⁹⁷Cd in the p1/2–g9/2 shell model with a surface delta force, spin 5/2

⁹⁷Cd is modelled as ten protons and eleven neutrons outside an inert ⁷⁶Sr core, in the finite basis of the orbits 1p1/2 and 0g9/2 at ε = 0 and 0.9 MeV. They interact only through the surface delta force −4πA δ(Ω₁₂), with all radial integrals set to 1 and A = 0.4 MeV for pairs of isospin 0 and 0.3 MeV for isospin 1. Bound E, the lowest of the 6 levels with spin I = 5/2 and either parity.

After allowing for any numerical error, bounds are rounded outwards (lower ones down, upper ones up). Gaps come from the printed numbers.

Diagonal elements of the interaction V, in MeV:
p1/2–p1/2, J = 0, 1: −0.30, −0.40
p1/2–g9/2, J = 4, 5: −0.80, −0.44 (T = 0) and 0, −0.27 (T = 1)
g9/2–g9/2, J = 0…9: −1.50, −1.03, −0.36, −0.45, −0.19, −0.36, −0.11, −0.40, −0.06, −0.73
Between J = 0 pairs in p1/2, g9/2, V ≈ [−0.30, −0.67; −0.67, −1.50].

Average over all determinants of protons (p1/2)² (g9/2)⁸, neutrons (p1/2)² (g9/2)⁹. Pair counts times means of the unrounded V, isospin 0 then 1, are 3·(−0.4000) + 3·(−0.3000) for p1/2–p1/2, 17·(−0.6000) + 51·(−0.1500) for p1/2–g9/2 and 39.6·(−0.5455) + 96.4·(−0.1667) for g9/2–g9/2. With Σε = 15.3, this centroid, taken without regard to spin, is −42.32.

H is the sum over 210 pairs of V + (ε₁ + ε₂)/20, whose lowest eigenvalues, with their (J, T), are at least −1.726 (0⁺, 1), −1.210 (1⁺, 0), −0.756 (4⁻, 0) and −0.636 (9⁺, 0). So E ≥ 210·(−1.726) ≥ −362.46. By Sasaki's bound one pair state holds at most (21 − 1)/2 = 10 pairs, so filling the multiplets gives E ≥ 30·(−1.726) + 30·(−1.210) + 90·(−0.756) + 60·(−0.636) ≥ −194.28.

Minimizing ⟨H⟩ over two-body density matrices that obey necessary conditions gives a lower bound. Coupled to good angular momentum, the matrix has 18 entries, with ⟨I²⟩ = 35/4 (which fixes the spin only on average) and ⟨T²⟩ ≥ 3/4. D, Q and G require ⟨O†O⟩ ≥ 0 for O = aa, a†a† and a†a, and T1 and T2 require ⟨O†O + OO†⟩ ≥ 0 for a†a†a† and a†a†a, in blocks labelled by the rank, parity and isospin of O. Where a row's optimum clearly violates a block not yet imposed, one is named.
conditions | blocks, largest size | E ≥ | gap | violated eigenvalue | time
D | 14, 2 | −236.31 | 10771% | G(1⁺, 0): −43 | 10 ms
DQ | 28, 2 | −45.65 | 178% | G(9⁺, 0): −0.053 | 20 ms
DG | 38, 2 | −46.18 | 208% | Q(1⁺, 0): −0.11 | 30 ms
DQG | 52, 2 | −45.07 | 146% | T2(5/2⁺, 1/2): −0.029 | 40 ms
+T1 | 93, 5 | −45.07 | 146% | T2(5/2⁺, 1/2): −0.029 | 70 ms
+T2 | 140, 16 | −44.92 | 138% | – | 0.2 s
From above, diagonalization in the better parity sector (37 states, 80 ms) gives −42.44. So −44.92 ≤ E ≤ −42.44 MeV, with the lower bound from the +T2 row, whose own certificate isn't printed. Gaps to that upper bound are shares of 1.80 MeV, the depth of V's lowest eigenvalue.

In the trial state, the DQG certificate's squares make up its gap of 2.63 MeV (G 82%, Q 18%). Of its 24 G blocks, these matter most. Listed, from unrounded values, are the lowest eigenvalue at the DQ optimum, the MeV lost if the block is dropped, its squares' value in the trial state, and the main transitions in its leading square.
block | eigenvalue | loss | value | transitions
(5⁻, 0) | −0.05 | 0.099 | 0.18 | 75% g9/2→p1/2, 25% p1/2→g9/2
(5⁺, 0) | −0.05 | 0.064 | 1.77 | 100% g9/2→g9/2

The orbits' occupations (uncertified), and the number of pairs in the fullest J = 0 isotriplet:
optimum | p1/2 | g9/2 | pairs
DQ | 3.79 | 17.21 | 4.36
DQG | 3.83 | 17.17 | 3.70
+T1 | 3.83 | 17.17 | 3.70
+T2 | 3.85 | 17.15 | 3.68
diagonalization | 4.00 | 17.00 | 3.00

The lowest level of each of these spins, with the same H, has these two lower bounds and upper bound:
I | DQG | +T2 | E ≤
1/2 | −45.02 | −44.88 | −43.30
3/2 | −45.05 | −44.90 | −42.26
5/2 | −45.07 | −44.92 | −42.44
7/2 | −45.06 | −44.92 | −42.94
9/2 | −45.06 | −44.91 | −44.19
11/2 | −45.05 | −44.79 | −43.04
13/2 | −45.00 | −44.63 | −42.71
These figures can't order I = 1/2, 3/2, 5/2, 7/2, 11/2 or 13/2 against I = 9/2. A mixture of the I = 1/2 and 9/2 trial states has the same ⟨I²⟩ as I = 5/2 and an energy of at most −43.59, so no further positivity condition could lift that spin's bound above that energy.